BH⁵⁺ at a bond length of 1.5: a lower bound from the local energy, built term by term

An electron moves around two fixed nuclei on the z axis: A, of charge 5, at z = −0.75, and B, of charge 1, at z = 0.75. The boron nucleus is A, not B. The electron's distances are a from A and b from B. E is the ground-state energy. In atomic units, without the constant Coulomb energy between A and B,
  H = −∇²/2 + V, with V = −5/a − 1/b.
A large variational calculation gives E ≈ −13.1674 (computed), and the continuum starts at 0. The task is to prove a lower bound without a basis set.

The configurations are |a − b| ≤ 1.5 ≤ a + b. Let c = (a² + b² − 2.25)/(2ab), the cosine of the angle between the directions to A and B. The lowest state is unique and has no nodes, so it is a function of a and b. With Δ = ∇²,
  |∇a|² = 1, |∇b|² = 1, ∇a·∇b = c, Δa = 2/a, Δb = 2/b.

The local energy of φ = exp(−S) is
  W = Hφ/φ = V + ΔS/2 − |∇S|²/2.
For any state ψ of this form, integration by parts gives ⟨ψ|H − W|ψ⟩ = ∫|∇ψ − ψ∇φ/φ|²/2 ≥ 0, so E ≥ inf W (Barta's inequality). Here S must be finite inside the region. It may have cusps, but no kink across a surface, which would add a delta function to W. W is concave in the coefficients of S, so optimizing them is a convex problem with one constraint for each configuration, and only a few constraints are active. Adding a multiple of f to S changes W at the rate Δf/2 − ∇S·∇f. It can raise the best bound by at most its coefficient times the sum of these rates, weighted by the active constraints' Lagrange multipliers. Limits are for ε → 0⁺. Where W diverges, the constraint is that its leading coefficient is not negative, and the rates are those of that coefficient. The rates use the printed coefficients. Multipliers and optimized values are only computed. The multipliers add up to 1, apart from those where W diverges, and negligible ones are left out. “Proved” means that W ≥ the bound, with its denominators cleared, was verified rigorously for all configurations by Bernstein subdivision. Proved bounds are rounded down, and the gaps and their percentages come from the bounds and E as printed.

Start with S = αa + βb, for which
  W = (α − 5)/a + (β − 1)/b − α²/2 − β²/2 − αβc.
With β = 1 and α = 5, E ≥ −18 is proved, which leaves a gap of 4.8 to the computed E.
At the optimum, the active constraints are:
  (1) a = 0.5, b = 2 (on the axis, on the side of A): W = −α²/2 − αβ − β²/2 + 2α + β/2 − 21/2, multiplier 1
  (2) a = 1.5 + ε, b = ε (at B): εW → β − 1, multiplier 5.5
  (3) a = ε, b = 1.5 + ε (at A): εW → α − 5, multiplier 4
Constraint (1) lies on a = b − 1.5, where
  W = (β − 1)/b − (α + β)²/2 + 2(α − 5)/(2b − 3).

Each new term comes from a scan of simple ones, with constants sized from the variational wave function. Every candidate in turn is added, with all the coefficients roughly optimized, and one is picked by how much of the gap it closes, with a penalty for a long Δf. The other candidates shown are sampled afterwards, favouring those that gain, but leaving out any that beat it or nearly tie. Pairs of the candidates shown are tried too, though some may be skipped. A pair is kept only if it looks clearly better than those tried that include the term picked and have no tiny coefficient. The search also tries dropping a term that it added earlier, or changing any constant in it. These tries are reported only when they are adopted.

Round 1. About 50 candidates are tried for a term γf, including these:
  f = (a − b)³, Δf = −6a²/b + 30a + 6b²/a − 30b − 12ac + 12bc.
  f = 1/(a + b), Δf = −9/(2ab(a + b)³).
  f = ln(2.5 − a + b), Δf = −2/(a(2.5 − a + b)) + 2/(b(2.5 − a + b)) + 2(c − 1)/(2.5 − a + b)².
One more from the sample is left out, because its weighted sum of rates is unreliable.
With all the coefficients optimized again:
  f | rates at (1), (2), (3) | weighted sum | best γ | bound
  (a − b)³ | 10.1, −6.75, 6.75 | −0.025 | no gain (meaning under about 1% of what is left to gain)
  1/(a + b) | 1.8, −0.44, −0.44 | −2.4 | no gain
  ln(2.5 − a + b) | −0.38, 1, −0.25 | 4.1 | 1.3 | −13.24
Keep ln(2.5 − a + b), so that S = αa + βb + γ ln(2.5 − a + b).
With γ = 1.31, β = −0.306 and α = 5.34, E ≥ −13.24 is proved, which leaves a gap of 0.073.
At the optimum, the active constraints are:
  (1) a = 0.199, b = 1.514 (on the side of A): multiplier 0.991
  (2) a = 1.6, b = 0.1 (on the axis, on the side of B): W = −α²/2 − αβ − β²/2 + 5α/8 + 10β + 75γ/8 − 105/8, multiplier 0.009
Constraint (2) lies on a = 1.5 + b, where
  W = (β + γ − 1)/b − (α + β)²/2 + 2(α − γ − 5)/(3 + 2b).

Round 2. About 50 candidates are tried for a term δf, including these:
  f = b²/(1 + b²), Δf = −2(b² − 3)/(1 + b²)³.
  f = a/(2 + b), Δf = 2/(a(2 + b)) − 2a/(b(2 + b)²) − 2c/(2 + b)² + 2a/(2 + b)³.
  f = ab/(a + b), Δf = −(9ab − 4a⁴ − 4a³b − 4ab³ − 4b⁴)/(2ab(a + b)³).
  f = (a − b)³.
  f = ln(a + b), Δf = 2/(a(a + b)) + 2/(b(a + b)) − 2(1 + c)/(a + b)².
  f = ln(2 + b), Δf = 2/(b(2 + b)) − 1/(2 + b)².
  f = (a − b)⁵, Δf = 10(a − b)⁴/a − 10(a − b)⁴/b + 40(1 − c)(a − b)³.
With all the coefficients optimized again:
  f | rates at (1), (2) | weighted sum | best δ | bound
  b²/(1 + b²) | −0.18, 1.9 | −0.16 | −0.17 | −13.216
  a/(2 + b) | 0.0012, −4.0 | −0.035 | −0.13 | −13.237
  ab/(a + b) | −0.43, 3.9 | −0.39 | −0.062 | −13.219
  (a − b)³ | −6.4, −63 | −6.9 | −0.0067 | −13.197
  ln(a + b) | −0.41, −0.36 | −0.41 | −0.046 | −13.223
  ln(2 + b) | −0.056, 2.3 | −0.035 | −0.38 | −13.231
  (a − b)⁵ | −38, −240 | −40 | −0.00097 | −13.207
Keep (a − b)³, so that S = αa + βb + γ ln(2.5 − a + b) + δ(a − b)³.
With δ = −0.007, γ = 1.32, β = −0.356 and α = 5.382, E ≥ −13.199 is proved, which leaves a gap of 0.032.
At the optimum, the active constraints are:
  (1) a = 0.281, b = 1.431 (on the side of A): multiplier 0.748
  (2) a = 0.106, b = 1.606 (on the axis, on the side of A): multiplier 0.25
  (3) a = 1.6, b = 0.1 (on the axis, on the side of B): multiplier 0.002

Round 3. About 45 candidates are tried for a term ηf, including these:
  f = a², Δf = 6. It makes ε²W → −2η² at a = 1/ε + 1.5, b = 1/ε, so η = 0.
  f = b²/(1 + b²).
  f = ln(0.2 + ab), Δf = −5(9 − 12a² − 12b² − 20a³b − 20ab³)/(4ab(1 + 5ab)²).
  f = ln(0.5 + a + b), Δf = 2/(a(0.5 + a + b)) + 2/(b(0.5 + a + b)) − 2(1 + c)/(0.5 + a + b)².
  f = (a − b)⁵.
With all the coefficients optimized again:
  f | rates at (1), (2), (3) | weighted sum | best η | bound
  b²/(1 + b²) | 0.259, −1.25, 1.92 | −0.11 | −0.084 | −13.1916
  ln(0.2 + ab) | −5.7, 9.9, 13 | −1.8 | −0.0011 | −13.1961
  ln(0.5 + a + b) | −0.17, −0.41, −0.15 | −0.23 | −0.080 | −13.1794
  (a − b)⁵ | −60, 220, −240 | 9.6 | 0.0011 | −13.1897
Keep ln(0.5 + a + b), so that S = αa + βb + γ ln(2.5 − a + b) + δ(a − b)³ + η ln(0.5 + a + b).
With η = −0.08, δ = −0.0067, γ = 1.31, β = −0.3125 and α = 5.4128, E ≥ −13.1797 is proved, which leaves a gap of 0.012.
At the optimum, the active constraints are:
  (1) a = 0.19, b = 1.69 (on the axis, on the side of A): multiplier 0.4
  (2) a = 0.175, b = 1.325 (between A and B, on the side of A): multiplier 0.32
  (3) a = 0.373, b = 1.523 (on the side of A): multiplier 0.28
  (4) a = ε, b = 1.5 + ε (at A): εW → α − γ/4 + 27δ/4 + η/2 − 5, multiplier 0.35
  (5) a = 1.5 + ε, b = ε (at B): εW → β + γ − 27δ/4 + η/2 − 1, multiplier 0.018
Constraint (2) lies on a = 0.75 + 0.5ℓ, b = 0.75 − 0.5ℓ for some ℓ, where
  W = 12δℓ + 2(2α + η − 10)/(3 + 2ℓ) + 12δℓ²/(3 + 2ℓ) − 8γ/((3 + 2ℓ)(5 − 2ℓ)) + 2(2β + η − 2)/(3 − 2ℓ) − 12δℓ²/(3 − 2ℓ) + 8γ/((3 − 2ℓ)(5 − 2ℓ)) − 8γ/(5 − 2ℓ)² − (α − β + 6δℓ² − 4γ/(5 − 2ℓ))²/2.

Round 4. About 30 candidates are tried for a term ζf, including these:
  f = a². It makes ε²W → −2ζ² at a = 1/ε + 1.5, b = 1/ε, so ζ = 0.
  f = ln(1.8 + a − b), Δf = 2/(a(1.8 + a − b)) − 2/(b(1.8 + a − b)) + 2(c − 1)/(1.8 + a − b)².
  f = a²/(0.05 + a²), Δf = −40(20a² − 3)/(1 + 20a²)³.
  f = b²/(1 + b²).
  f = (a − b)⁵.
With all the coefficients optimized again:
  f | rates at (1), (2), (3), (4), (5) | weighted sum | best ζ | bound
  ln(1.8 + a − b) | 15.6, −12.3, −5.04, 3.33, −0.303 | 2.1 | 0.0047 | −13.1744
  a²/(0.05 + a²) | −4.0, −1.9, −5.1, 0, 0 | −3.6 | −0.000068 | −13.1792
  b²/(1 + b²) | −1.14, 1.79, −0.246, 0, 0 | 0.048 | no gain
  (a − b)⁵ | 118, −104, −42.5, 25.3, −25.3 | 10 | 0.0010 | −13.1718
Keep (a − b)⁵, so that S = αa + βb + γ ln(2.5 − a + b) + δ(a − b)³ + η ln(0.5 + a + b) + ζ(a − b)⁵.
With ζ = 0.001, η = −0.08, δ = −0.0131, γ = 1.31, β = −0.3326 and α = 5.4311, E ≥ −13.172 is proved, which leaves a gap of 0.0046.

So far, S = 5.4311a − 0.3326b + 1.31 ln(2.5 − a + b) − 0.0131(a − b)³ − 0.08 ln(0.5 + a + b) + 0.001(a − b)⁵
gives E ≥ −13.172. The gap is 0.095% of the first one, and 0.035% of the binding energy. Optimized, all the terms give −13.1718, and leaving out one that was added earlier would give:
  without ln(2.5 − a + b): −18.0
  without (a − b)³: −13.189
  without ln(0.5 + a + b): −13.190

The search went further. Those steps are left out, as each gained little or was not proved, but they did lead to a better bound. The best one proved is E ≥ −13.1713, which leaves a gap of 0.0039, and comes from
  S = 5.4364a − 0.33806b + 1.315 ln(2.5 − a + b) − 0.0146(a − b)³ − 0.08 ln(0.5 + a + b) + 0.0013(a − b)⁵ − 0.0002 ln(1.6 + a − b).